23 + 6 unequal charges on the sphere S² with the Coulomb repulsion 1/r

29 classical particles lie on the unit sphere in ℝ³: 23 of kind A with charge q = 1 and 6 of kind B with charge q = 3. A pair at chord distance r has the energy qq′ times 1/r. Enclose the lowest total energy E₀.

Bounds are rounded outwards (lower ones down, upper ones up). Unless stated otherwise, gaps come from the printed bounds.

With t = x·y = 1 − r²/2, two unit charges have f(t) = 1/(2 − 2t)^(1/2). The zonal polynomials of S² are P₁ = t, P₂ = (3t² − 1)/2, P₃ = (5t³ − 3t)/2, P₄ = (35t⁴ − 30t² + 3)/8, … By the addition theorem, Σ_ij z_i z_j P_k(t_ij) ≥ 0 for any weights z.

First take z = q. Then any h = Σ c_k P_k ≤ f with c₁, c₂, … ≥ 0 gives E₀ ≥ [1681c₀ − 77h(1)]/2, as Σq = 41 and Σq² = 77. That is the Delsarte–Yudin problem for M = 1681/77 ≈ 21.831 equal particles. If their low multipoles vanished, a particle's partners would have Σ t^j = M⟨t^j⟩ − 1, with the uniform average ⟨t^j⟩, that is −1, 6.2771, −1, 3.3662, −1, 2.1187, … The best h of degree m touches f at the nodes t of their Gauss or Radau rule, with weights w, and proves 38.5 Σ w f. The table skips some m, and uses the unrounded t and w.
m | t (w) | f(t) | lower bound
1 | −0.048 (20.83) | 0.6907 | 553.9
2 | −1 (5.17), 0.266 (15.66) | 0.5000, 0.8254 | 597.2
3 | −0.603 (10.26), 0.491 (10.57) | 0.5585, 0.9909 | 623.8
4 | −1 (2.25), −0.340 (10.43), 0.588 (8.15) | 0.5000, 0.6109, 1.102 | 634.4
5 | −0.796 (5.49), −0.090 (8.94), 0.652 (6.4) | 0.5276, 0.6773, 1.199 | 640.19
7 | −0.915 (2.43), −0.535 (5.76), 0.081 (7.18), 0.683 (5.45) | 0.5109, 0.5708, 0.7374, 1.257 | 642.27

A single h touches f at the same t for all pairs, whatever their charges. Instead give pairs of the kinds a and b their own h_ab = c_ab + Σ G_k[a, b] P_k ≤ f. If the matrices G_k are positive semidefinite, each multipole term T_k = ½ Σ_ij q_i q_j G_k[a_i, a_j] P_k(t_ij) is nonnegative, and E is a constant plus Σ_pairs qq′(f − h_ab) + Σ T_k. A certificate of degree 4, checked in interval arithmetic, is
h_AA = 0.85219 + 0.6136 P₁ + 0.3949 P₂ + 0.2323 P₃ + 0.0988 P₄
h_AB = 0.84539 + 0.571 P₁ + 0.3382 P₂ + 0.1698 P₃ + 0.0572 P₄
h_BB = 0.83389 + 0.5315 P₁ + 0.2897 P₂ + 0.1253 P₃ + 0.0332 P₄
The G_k pass an exact positivity test, with determinants 8.7×10⁻⁵, 2.3×10⁻⁵, 0.00028, 8.3×10⁻⁶. The constant is qq′c_ab for each pair, less ½q² Σ_k G_k[a, a] for each particle:
E₀ ≥ 253 × 0.85219 + 414 × 0.84539 + 135 × 0.83389 − 11.5 × 1.3396 − 27 × 0.9797 = 636.31338.

Semidefinite programs give the best certificates. The middle columns are the dual optimum's nearest shell with at least 0.05 partners, as t (partners), and are uncertified.
degree | A around A | A around B | B around B | lower bound | seconds
1 | −0.004 (22) | −0.055 (23) | −0.109 (5) | 554.2 | 0.08
2 | 0.327 (17.16) | 0.255 (16.4) | 0.177 (4.13) | 597.8 | 0.1
4 | 0.67 (9.17) | 0.567 (8.01) | 0.448 (2.65) | 636.4 | 0.2
6 | 0.785 (5.44) | 0.645 (6.43) | 0.477 (2.07) | 645.98 | 0.3
9 | 0.816 (3.35) | 0.687 (7.38) | 0.504 (0.11) | 648.297 | 0.4
15 | 0.816 (3.26) | 0.691 (7.27) | 0.037 (3.65) | 648.407 | 0.8
24 | 0.817 (3.26) | 0.691 (7.26) | 0.029 (3.71) | 648.408 | 1.4

The best of 800 numerical descents (point group C1) has its nearest pairs in these ranges (up to four in a row).
pairs | t (partners) | energy of all such pairs
A around A | 0.86 to 0.78 (3.04), 0.7 to 0.66 (0.35), 0.55 to −1 (18.61) | 212.4812
A around B | 0.71 to 0.58 (7.17), 0.34 to 0.17 (4.33), 0.07 to 0.02 (0.33), −0.2 to −0.52 (4.67) | 343.9358
B around B | 0.53 (0.33), 0.05 to 0.001 (2.67), −0.06 to −0.07 (0.67), −0.54 (0.33) | 92.2764
So 648.408 ≤ E₀ ≤ 648.694. Relative to the correlation energy (the 153.3 saved over random positions), the gap is 4.2% with a single h of degree 7, and with matrices 62% at degree 1, 33% at 2, 8.0% at 4, 1.8% at 6, 0.26% at 9, 0.19% at 15 and 0.19% at 24.

From unrounded values, the last gap comes from f − h on AA pairs (33%), f − h on AB pairs (16%), T₈ (9%), T₉ (7%) and other terms, each no larger (35% in all). In the degree-24 certificate, the top eigenvectors of G₁, G₂, …, times the charges, weight a B 2.66, 2.35, 1.97, 1.53, 1.04, 0.49, −0.11, −0.8 times as much as an A, against the charge ratio 3.